H₆⁵⁺ as a regular hexagon: a two-sided bound from Temple's inequality, with the next level bounded by Sturmians

An electron moves around these fixed nuclei, with positions (x, y, z) in bohr:
  1: charge 1 at (1, 0, 0)
  2: charge 1 at (0.5, 0.87, 0)
  3: charge 1 at (−0.5, 0.87, 0)
  4: charge 1 at (−1, 0, 0)
  5: charge 1 at (−0.5, −0.87, 0)
  6: charge 1 at (0.5, −0.87, 0)
E is the ground-state energy. In atomic units, without the constant repulsion between the nuclei, H = −∇²/2 + V, where V is the sum over the nuclei of −(charge)/(distance from the nucleus). Write Δ for ∇².
A variational calculation with many Gaussians gives E ≈ −4.5498 (computed). It guides the search, but the proof does not rely on it. The task is to bound E from both sides, without a basis set. Proved bounds are rounded outwards at each step, and the window comes from the printed bounds.

Let E₁ be the next level among states that are even in x, y and z, as the lowest one is. On these states (H − E)(H − E₁) ≥ 0, as no level lies between. For a trial state with mean ⟨H⟩ < E₁ and variance σ² = ⟨H²⟩ − ⟨H⟩², that gives
  ⟨H⟩ − σ²/(E₁ − ⟨H⟩) ≤ E ≤ ⟨H⟩ (Temple's inequality).
E₁ may be replaced by a proved lower bound that is still above ⟨H⟩, but not by a variational estimate, which is too high. So first bound E₁ from below.

Let T = (k² − ∇²)/2. By the Birman–Schwinger principle, H has as many levels below −k²/2 as −kT⁻¹V has eigenvalues above k. For one nucleus of charge Z, that operator's eigenvalues are Z/n, and its eigenfunctions are the Sturmians of shell n, which are hydrogen-like orbitals that all have the exponent k. Keep the shells n ≤ N on each nucleus, and raise its other eigenvalues to Z/(N + 1). In the inner product ⟨f|T|g⟩, that gives
  −kT⁻¹V ≤ C + F,
where the number C is the sum of Z/(N + 1) over the nuclei, and F is the sum of Z(1/n − 1/(N + 1)) times the projection on each shell that is kept. F has finite rank, so its eigenvalues are those of a small matrix of the Sturmians' overlaps. These are polynomials times exponentials, such as (1 + kR) exp(−kR) for two 1s Sturmians a distance R apart. If C plus F's second largest eigenvalue on these states is at most k, then E₁ ≥ −k²/2. Here are the smallest such k, rounded up, as shells are added:
  N | size of the matrix | C | k | F's two largest eigenvalues | −k²/2, rounded down
  1 | 2 | 3.000 | 3.43 | 0.665, 0.424 | −5.9
  2 | 7 | 2.000 | 2.61 | 1.375, 0.608 | −3.5
  3 | 17 | 1.500 | 2.25 | 2.062, 0.748 | −2.6
At k = 2.25, the condition was verified in interval arithmetic, which proves E₁ ≥ −2.6.

Terms that are alike share a coefficient, and are written as sums:
  Σ is over all the nuclei
  Σ_K is over the pairs (1, 2), (1, 6), (2, 3), (3, 4), (4, 5) and (5, 6), 1.0 apart
  Σ_L is over the pairs (1, 4), (2, 5) and (3, 6), 2.0 apart
Inside a sum, a is the electron's distance from the first nucleus and b from the second. So |∇a| = 1 and Δa = 2/a, and c = ∇a·∇b is the cosine of the angle between the directions to the two nuclei. Also r² = x² + y² + z².

Now take ψ = P, with P a combination of Slater-like functions, so that Hψ = VP − ΔP/2. The variance is the mean square of Hψ/ψ − ⟨H⟩, the deviation of the local energy. The tables of regions show where that is large, but do not steer the search. Each round scans a fixed list of functions, with exponents and constants sized from the variational calculation, skipping any that are nearly combinations of those in use. Of the candidates that do not raise ⟨H⟩ too far, it keeps the one that gives the least σ². The others shown are sampled afterwards, favouring a low σ² or ⟨H⟩ but leaving out near-ties with the one kept. These rounds are only computed, and the last state is then treated rigorously.

Using the computed E, draw an exponent at random near 0.9√(−2E), and round it. Start with equal orbitals on all the nuclei, P = Σ(exp(−2.6a)).
Then ⟨H⟩ ≈ −4.22 and σ² ≈ 6.4. Temple's correction is about 6.4/1.6 ≈ 4.0.

Round 1. The variance comes from these regions:
  region | probability | share of σ² | mean deviation there
  within 0.3 of a nucleus | 16% | 86% | 3
  elsewhere | 84% | 14% | −0.7
Some of the candidates have these Laplacians:
  f = Σ_L(exp(−1.3a − 1.3b)), Δf = Σ_L((−2.6/a − 2.6/b + 3.38(1 + c)) exp(−1.3a − 1.3b)).
  f = Σ_K(exp(−1.3a − 1.3b)/(a + b)), Δf = Σ_K((−2.6/(a(a + b)) − 2.6/(b(a + b)) + 3.38(1 + c)/(a + b) − 2/(a(a + b)²) − 2/(b(a + b)²) + 5.2(1 + c)/(a + b)² + 4(1 + c)/(a + b)³) exp(−1.3a − 1.3b)).
  f = Σ_L((a − b) exp(−2.6a) + (b − a) exp(−2.6b)), Δf = Σ_L((2/a − 2/b − 10.4 + 5.2b/a + 6.76a − 6.76b + 5.2c) exp(−2.6a) + (−2/a + 2/b − 10.4 + 5.2a/b − 6.76a + 6.76b + 5.2c) exp(−2.6b)).
  f = Σ_K((a + b) exp(−1.3a − 1.3b)), Δf = Σ_K((2/a − 2.6(a + b)/a + 2/b − 2.6(a + b)/b − 5.2(1 + c) + 3.38(1 + c)(a + b)) exp(−1.3a − 1.3b)).
  f = Σ_K((a − b)² exp(−1.3a − 1.3b)), Δf = Σ_K((4(a − b)/a − 2.6(a − b)²/a − 4(a − b)/b − 2.6(a − b)²/b + 4(1 − c) + 3.38(1 + c)(a − b)²) exp(−1.3a − 1.3b)).
  f = Σ_L(exp(−0.52a − 2.08b) + exp(−2.08a − 0.52b)), Δf = Σ_L((−1.04/a − 4.16/b + 0.2704(17 + 8c)) exp(−0.52a − 2.08b) + (−4.16/a − 1.04/b + 0.2704(17 + 8c)) exp(−2.08a − 0.52b)).
With the coefficients that minimize σ² for each of the 57 candidates, the results include:
  function | its coefficient | ⟨H⟩ | σ²
  Σ_L(exp(−1.3a − 1.3b)) | 21 | −4.524 | 0.135
  Σ_K(exp(−1.3a − 1.3b)/(a + b)) | no gain (meaning under about 1%)
  Σ_L((a − b) exp(−2.6a) + (b − a) exp(−2.6b)) | 0.35 | −4.541 | 0.127
  Σ_K((a + b) exp(−1.3a − 1.3b)) | 2.0 | −4.434 | 0.340
  Σ_K((a − b)² exp(−1.3a − 1.3b)) | −1.1 | −4.509 | 0.287
  Σ_L(exp(−0.52a − 2.08b) + exp(−2.08a − 0.52b)) | −6.4 | −4.540 | 0.0547
Keep Σ_L(exp(−0.52a − 2.08b) + exp(−2.08a − 0.52b)). Rounded, P = Σ(exp(−2.6a)) − 6.4 Σ_L(exp(−0.52a − 2.08b) + exp(−2.08a − 0.52b)).
Then ⟨H⟩ ≈ −4.540 and σ² ≈ 0.055. Temple's correction is about 0.055/1.9 ≈ 0.029.

Round 2. The variance comes from these regions:
  region | probability | share of σ² | mean deviation there
  within 0.3 of a nucleus | 9% | 32% | 0.12
  elsewhere | 91% | 68% | −0.01
Some of the candidates have these Laplacians:
  f = Σ_L(exp(−1.3a − 1.3b)/(a + b)), Δf = Σ_L((−2.6/(a(a + b)) − 2.6/(b(a + b)) + 3.38(1 + c)/(a + b) − 2/(a(a + b)²) − 2/(b(a + b)²) + 5.2(1 + c)/(a + b)² + 4(1 + c)/(a + b)³) exp(−1.3a − 1.3b)).
  f = Σ_K(ab exp(−5a − 5b)), Δf = Σ_K((2a/b + 2b/a − 10a(2 + c) − 10b(2 + c) + 2c + 50ab(1 + c)) exp(−5a − 5b)).
  f = r² exp(−2.6√(2 + r²)), Δf = (6 + 6.76r⁴/(2 + r²) + 2.6r⁴/((2 + r²)√(2 + r²)) − 18.2r²/√(2 + r²)) exp(−2.6√(2 + r²)).
  f = Σ(exp(−2.6a)/(3 + a)), Δf = Σ((−5.2/(a(3 + a)) + 6.76/(3 + a) − 2/(a(3 + a)²) + 5.2/(3 + a)² + 2/(3 + a)³) exp(−2.6a)).
  f = Σ_K(ab exp(−1.3a − 1.3b)), Δf = Σ_K((2a/b + 2b/a − 2.6a(2 + c) − 2.6b(2 + c) + 2c + 3.38ab(1 + c)) exp(−1.3a − 1.3b)).
  f = Σ_K(ab exp(−2a − 2b)), Δf = Σ_K((2a/b + 2b/a − 8a − 8b + 2c + 8ab − 4ac − 4bc + 8abc) exp(−2a − 2b)).
With the coefficients that minimize σ² for each of the 56 candidates, the results include:
  function | its coefficient | ⟨H⟩ | σ²
  Σ_L(exp(−1.3a − 1.3b)/(a + b)) | 5.1 | −4.54739 | 0.0238
  Σ_K(ab exp(−5a − 5b)) | −18 | −4.54173 | 0.0495
  r² exp(−2.6√(2 + r²)) | −4.1 | −4.54301 | 0.0439
  Σ(exp(−2.6a)/(3 + a)) | −4.0 | −4.54893 | 0.0122
  Σ_K(ab exp(−1.3a − 1.3b)) | −0.37 | −4.54360 | 0.0391
  Σ_K(ab exp(−2a − 2b)) | −11 | −4.54951 | 0.00372
Keep Σ_K(ab exp(−2a − 2b)). Rounded, P = Σ(exp(−2.6a)) − 19 Σ_L(exp(−0.52a − 2.08b) + exp(−2.08a − 0.52b)) − 11 Σ_K(ab exp(−2a − 2b)).
Then ⟨H⟩ ≈ −4.5495 and σ² ≈ 0.0037. Temple's correction is about 0.0037/1.9 ≈ 0.0019.

Round 3. The variance comes from these regions:
  region | probability | share of σ² | mean deviation there
  within 0.3 of a nucleus | 9% | 28% | 0.03
  elsewhere | 91% | 72% | within ±0.005
Some of the candidates have these Laplacians:
  f = z² exp(−2.6√(1 + r²))/(1 + r²), Δf = (2/(1 + r²) − 18.2z²/((1 + r²)√(1 + r²)) − 14z²/(1 + r²)² + 6.76r²z²/(1 + r²)² + 13r²z²/((1 + r²)²√(1 + r²)) + 8r²z²/(1 + r²)³) exp(−2.6√(1 + r²)).
  f = Σ(exp(−10a)), Δf = Σ((100 − 20/a) exp(−10a)).
  f = z² exp(−4√(1 + r²)), Δf = (2 + 16r²z²/(1 + r²) + 4r²z²/((1 + r²)√(1 + r²)) − 28z²/√(1 + r²)) exp(−4√(1 + r²)).
  f = Σ(exp(−2.6a)/(1 + a)), Δf = Σ((−5.2/(a(1 + a)) + 6.76/(1 + a) − 2/(a(1 + a)²) + 5.2/(1 + a)² + 2/(1 + a)³) exp(−2.6a)).
With the coefficients that minimize σ² for each of the 53 candidates, the results include:
  function | its coefficient | ⟨H⟩ | σ²
  Σ_K((a − b)² exp(−1.3a − 1.3b)) | 7.1 | −4.54949 | 0.00280
  z² exp(−2.6√(1 + r²))/(1 + r²) | −5.5 | −4.54960 | 0.00326
  Σ(exp(−10a)) | −0.017 | −4.54951 | 0.00367
  z² exp(−4√(1 + r²)) | −20 | −4.54960 | 0.00325
  Σ(exp(−2.6a)/(1 + a)) | −0.24 | −4.54952 | 0.00359
Keep Σ_K((a − b)² exp(−1.3a − 1.3b)). Rounded, P = Σ(exp(−2.6a)) − 120 Σ_L(exp(−0.52a − 2.08b) + exp(−2.08a − 0.52b)) − 64 Σ_K(ab exp(−2a − 2b)) + 7.1 Σ_K((a − b)² exp(−1.3a − 1.3b)).
Then ⟨H⟩ ≈ −4.5495 and σ² ≈ 0.0029. Temple's correction is about 0.0029/1.9 ≈ 0.0015.
One more round finds a smaller σ², but it is below the search's preset floor on σ², so that state is not kept, and the search stops.

For the last state kept, integration with interval arithmetic on boxes, with separate bounds at the nuclei and far away, gives −4.54961 ≤ ⟨H⟩ ≤ −4.54936 and σ² ≤ 0.00289. Temple's correction is at most 0.00289/1.94 ≤ 0.00149, which proves −4.55110 ≤ E ≤ −4.54936, a window of 0.0017.